Order of two Bloch levels at Γ in a body-centred tetragonal lattice with space group I4̄2d

A particle in the infinite continuum has H = −∇² + V, with

V = 0.4 C₁ − 0.5 C₂
C₁ = cos 2x + cos 2y
C₂ = cos(2x + y) cos z − cos(2x − y) sin z + cos(x + 2y) sin z + cos(x − 2y) cos z

The coordinates are the phases bᵢ·r of the conventional cell's reciprocal basis, so ∇² = ∂x² + ∂y² + 1.5∂z², with energies in units of ħ²b₁²/2m. Reciprocal vectors G = (h, j, l) have integer entries with h + j + l even, and |G|² = h² + j² + 1.5l².

At Bloch vector k = (0, 0, 0), sector A is even under (x, y, z) → (−x, y + π, −z + π/2), and odd under (−y, −x + π, z + π/2). Sector B is even under (y, x + π, z + π/2), and odd under (−x, −y, z). Bound their lowest levels, E_A and E_B, and Δ = E_B − E_A.

Bounds are rounded outwards (lower ones down, upper ones up), and each term in a sum's upper bound is rounded up. Percentages, and bounds on Δ for this V, come from the printed numbers.

Term by term V ≥ −(0.4×2 + 0.5×4) = −2.8, and subdividing the cell proves V ≥ v = −1.63.

Sector A has symmetrized waves of kinetic energy 2, 2.5, 4, …, of which six are needed.

function | kinetic energy t | mean square
f₁ = sin x sin y | 2 | 1/4
f₂ = cos x cos z + cos x sin z − cos y cos z + cos y sin z | 2.5 | 1
f₃ = cos(2x + y) sin z − cos(2x − y) cos z + cos(x + 2y) cos z + cos(x − 2y) sin z | 6.5 | 1
f₄ = sin 3x sin y + sin x sin 3y | 10 | 1/2
f₅ = cos 3x cos z + cos 3x sin z − cos 3y cos z + cos 3y sin z | 10.5 | 1
f₆ = cos(3x + 2y) cos z + cos(3x − 2y) sin z + cos(2x + 3y) sin z − cos(2x − 3y) cos z | 14.5 | 1

C₁f₁ = −f₁ + (1/2) f₄
C₂f₁ = −(1/4) f₂ + (1/4) f₃ + (1/4) f₅ − (1/4) f₆
Vf₁ = −0.4 f₁ + 0.125 f₂ − 0.125 f₃ + 0.2 f₄ − 0.125 f₅ + 0.125 f₆

So f₁ has energy θ = 2 − 0.4 = 1.6, and squared couplings (after normalization) w₂ = 0.125²×4 = 0.0625, w₃ = 0.125²×4 = 0.0625, w₄ = 0.2²×2 = 0.08, w₅ = 0.125²×4 = 0.0625 and w₆ = 0.125²×4 = 0.0625. W = V − v is nonnegative with mean 1.23 in f₁, so Cauchy–Schwarz gives W ≥ |Wf₁⟩⟨Wf₁|/⟨f₁, Wf₁⟩ (Aronszajn). This rank-one term lifts the lowest level of −∇² + v from 0.37 to at least E, for any E between that and the next level, 0.87, at which Σ w/(t + v − E) ≤ 1.23²/(E − 0.37) − 1.23. At E = 0.83 the left side is 0.0625/0.04 + 0.0625/4.04 + 0.08/7.54 + 0.0625/8.04 + 0.0625/12.04 ≤ 1.563 + 0.016 + 0.011 + 0.008 + 0.006 = 1.604 and the right is at least 2.058, so E_A ≥ 0.83. V averages 0.2 in f₂, so f₁ + u f₂ has energy (1.6 + u + 10.8 u²)/(1 + 4 u²), and u = −0.11 gives E_A ≤ 1.55.

Sector B starts at t = 2, 2.5, 2.5, …, of which six are needed.

function | t | mean square
g₁ = sin(x − y) | 2 | 1/2
g₂ = sin x sin z + sin y cos z | 2.5 | 1/2
g₃ = sin(2x + y) sin z − sin(x + 2y) cos z | 6.5 | 1/2
g₄ = sin(3x − y) + sin(x − 3y) | 10 | 1
g₅ = sin 3x cos z − sin 3y sin z | 10.5 | 1/2
g₆ = sin(3x − 2y) sin z − sin(2x − 3y) cos z | 14.5 | 1/2

C₁g₁ = (1/2) g₄
C₂g₁ = (1/2) g₂ + (1/2) g₃ + (1/2) g₅ − (1/2) g₆
Vg₁ = −0.25 g₂ − 0.25 g₃ + 0.2 g₄ − 0.25 g₅ + 0.25 g₆

Here θ = 2, and w₂ = 0.25² = 0.0625, w₃ = 0.25² = 0.0625, w₄ = 0.2²×2 = 0.08, w₅ = 0.25² = 0.0625 and w₆ = 0.25² = 0.0625. Now W has mean 1.63, and E = 0.85 lies between 0.37 and 0.87. The sum is 0.0625/0.02 + 0.0625/4.02 + 0.08/7.52 + 0.0625/8.02 + 0.0625/12.02 ≤ 3.125 + 0.016 + 0.011 + 0.008 + 0.006 = 3.166, against 1.63²/0.48 − 1.63 ≥ 3.905, so E_B ≥ 0.85. V averages −0.2 in g₂, so g₁ + u g₂ has energy (2 − 0.5 u + 2.3 u²)/(1 + u²), and u = 0.57 gives E_B ≤ 1.86.

So far −0.7 ≤ Δ ≤ 1.03, which leaves the order open. Now let P project on a sector's n functions of least kinetic energy, listed above or not. Ritz's upper bound ignores the rest. Schur's lower bound keeps the couplings to them, but lowers V to −1.63 among them. Aronszajn's lowers W = V + 1.63 ≥ 0 to WP(PWP)⁻¹PW, and also bounds the second level, which Temple's inequality needs.

sector | n | Ritz (upper) | Schur | Aronszajn | Temple | (upper − best lower)/splitting | time
A | 1 | 1.60 | 0.78 | 0.83 | −7.29 | 254% | 4 ms
A | 3 | 1.545 | 1.493 | 1.495 | 1.281 | 17% | 4 ms
A | 8 | 1.521 | 1.502 | 1.502 | 1.385 | 6.3% | 5 ms
A | 18 | 1.505094 | 1.505038 | 1.505038 | 1.504160 | 0.019% | 6 ms
A | 40 | 1.5050461 | 1.5050423 | 1.5050423 | 1.5049488 | 0.0013% | 8 ms
B | 1 | 2.00 | 0.81 | 0.85 | no bound | 380% | 5 ms
B | 3 | 1.859 | 1.783 | 1.789 | 0.560 | 23% | 4 ms
B | 8 | 1.840 | 1.800 | 1.802 | 1.160 | 13% | 5 ms
B | 19 | 1.8119 | 1.8070 | 1.8071 | 1.6825 | 1.6% | 5 ms
B | 43 | 1.807682 | 1.807638 | 1.807639 | 1.805377 | 0.014% | 10 ms
B | 103 | 1.80764164 | 1.80764146 | 1.80764146 | 1.80762615 | 5.9×10⁻⁵% | 29 ms

Hence 0.30259536 ≤ Δ ≤ 0.30259934, and A is lower. Among all the levels at this k (uncertified), E_A is band 2 and E_B is shared by bands 3 and 4.

First-order perturbation theory gives Δ = 0.4. Second order gives 1.6 − 0.0625/0.5 − 0.0625/4.5 − 0.08/8 − 0.0625/8.5 − 0.0625/12.5 ≈ 1.439 for A, which is provably too low, by about 22% of |Δ|. For B it gives 2 − 0.0625/0.5 − 0.0625/4.5 − 0.08/8 − 0.0625/8.5 − 0.0625/12.5 ≈ 1.839, which is provably too high, by about 10% of |Δ|.

By Hellmann–Feynman, ⟨C⟩ is a level's slope in that term's amplitude. Every term has mean 0 in g₁. The means in the converged states are uncertified, and the last column is proved.

term | mean in f₁ | in state A | in state B | Δ without the term
C₁ | −1 | −0.98 | −0.22 | [0.000581, 0.000582]
C₂ | 0 | 0.33 | 0.58 | [0.399, 0.400]